A Peierls distortion of the extended Hubbard model of poly(vinylene methine)

An infinite chain of C3H3 units is modelled by one π orbital on each of the sites A, B, C (carbon). Each cell's bonds, with the far end's cell offset in brackets, are of two types:
  α: A–B, with t = 2.6
  β: B–C, C–A(1), with t = 2.2
Each site has two bonds.

  H = Σ_bonds [−t T_ij + V q_i q_j] + Σ_sites (U/2) q_i²,

with T_ij = Σ_σ (c†_iσ c_jσ + h.c.) and q_i = n_i − 1. Here V = 3 and U = 10. Energies are in eV. There is n = 1 electron per site, and e is the ground-state energy per site. A static distortion multiplies t by 1 + u on B–C, and by 1 − u on C–A(1), at an elastic cost Ku² per site, with |u| ≤ 1. For which K does the minimum of Φ = e(u) + Ku² provably lie at u ≠ 0, and where?

Bounds on e, Φ and |u| are rounded outwards (lower ones down, upper ones up), and the limits on K down. Gaps come from the printed numbers.

Lower bounds come from Anderson's argument. In a symmetry-averaged state equivalent terms have equal means, so one cell of H has the same mean as any cluster operator h with the same total coefficient for each type of term. That mean is at least the lowest level of h over all particle numbers. The equivalent sites are A ~ B. At u ≠ 0 only the symmetries that keep the distortion count, so some types split. The coefficients are optimized on the sites A0 B0 C0 A1, and then on A0 B0 C0 A1 B1 C1 A2, there with T_ij and S_i·S_j allowed on further pairs (S_i the spin at i), in 3 s a point. Sites are named by position, so B1 is site B of cell 1. Upper bounds are from matrix-product states of bond dimension up to 56. The gap between the two is given relative to the energy 1.577 that the undistorted trial state gains over uncorrelated sites, filled at random so as to minimize just the on-site terms. These have energy 0.

At u = 0, with sites numbered from 1 as listed, the coefficients on four sites round to
  h = −2.6 T_12 − 3.47 T_23 − 0.93 T_34 + 1.87 q_1² + 8.49 q_2² − 0.36 q_4² + 5 q_3² + 3 q_1 q_2 + 4.7 q_2 q_3 + 1.3 q_3 q_4.
With 0, 1, 2, … electrons the lowest levels are about 24.00, 5.66, −3.51, −5.52, −5.718, −5.52, −3.51, 5.66, 24.00. The proved minimum gives e ≥ −5.7182/3 ≥ −1.907.

At u = 0.5, the coefficients on four sites round to
  h = −2.6 T_12 − 3.3 T_23 − 1.1 T_34 + 4.09 q_1² + 0.91 q_4² + 5 q_2² + 5 q_3² + 3 q_1 q_2 + 3 q_2 q_3 + 3 q_3 q_4.
The levels are about 24.00, 9.18, −0.79, −4.75, −5.976, −4.75, −0.79, 9.18, 24.00. The proved minimum gives e ≥ −5.9757/3 ≥ −1.992.

The table's other lower bounds, including all those on 7 sites, come from separate certificates that are not shown. Unless stated otherwise, what follows uses the better lower bound in each row.
u | lower bound, 4 sites | lower bound, 7 sites | upper bound | gap
0 | −1.907 | −1.641 | −1.577 | 4.1%
0.1 | −2.180 | −1.644 | – | –
0.2 | −2.111 | −1.657 | −1.604 | 3.4%
0.3 | −2.055 | −1.682 | −1.639 | 2.7%
0.4 | −2.015 | −1.720 | −1.688 | 2.0%
0.5 | −1.992 | −1.773 | −1.751 | 1.4%
0.6 | −1.991 | −1.842 | −1.829 | 0.82%
0.8 | −2.062 | −2.026 | −2.023 | 0.19%
1 | −2.262 | −2.259 | – | –

The lattice distorts if some trial state has Φ below the lower bound at u = 0:
  u = 0.2: −1.604 is too high
  u = 0.3: −1.639 is too high
  u = 0.4: (−1.641 + 1.688)/0.4² proves it for K < 0.293
  u = 0.5: (−1.641 + 1.751)/0.5² proves it for K < 0.440
  u = 0.6: (−1.641 + 1.829)/0.6² proves it for K < 0.522
  u = 0.8: (−1.641 + 2.023)/0.8² proves it for K < 0.596
So u ≠ 0 for every K < 0.596. The bound from four sites would reach K < 0.181. If the trial energy at u = 0 were exact, the limit would be 0.700.

A symmetry reverses u, and e is concave in u since H is linear in it. So between grid points e lies above the chords of the lower bounds. At K = 0.48 the best trial state has Φ ≤ −2.023 + 0.48 × 0.8² ≤ −1.715.
range of u | slope of the chord | Φ is at least | verdict
0 to 0.1 | −0.03 | −1.642 | excluded
0.1 to 0.2 | −0.13 | −1.640 | excluded
0.2 to 0.3 | −0.25 | −1.640 | excluded
0.3 to 0.4 | −0.38 | −1.644 | excluded
0.4 to 0.5 | −0.53 | −1.653 | excluded
0.5 to 0.6 | −0.69 | −1.670 | excluded
0.6 to 0.8 | −0.92 | −1.719 | possible
0.8 to 1 | −1.165 | −1.779 | possible
Solving for the crossings, and rounding outwards, leaves 0.77 ≤ |u| ≤ 1.

At K = 0.33, u = 0.8 gives Φ ≤ −1.811, which leaves 0.79 ≤ |u| ≤ 1. At K = 1, u = 0 gives Φ ≤ −1.577, which leaves |u| ≤ 0.36. At K = 3, u = 0 gives Φ ≤ −1.577, which leaves |u| ≤ 0.16.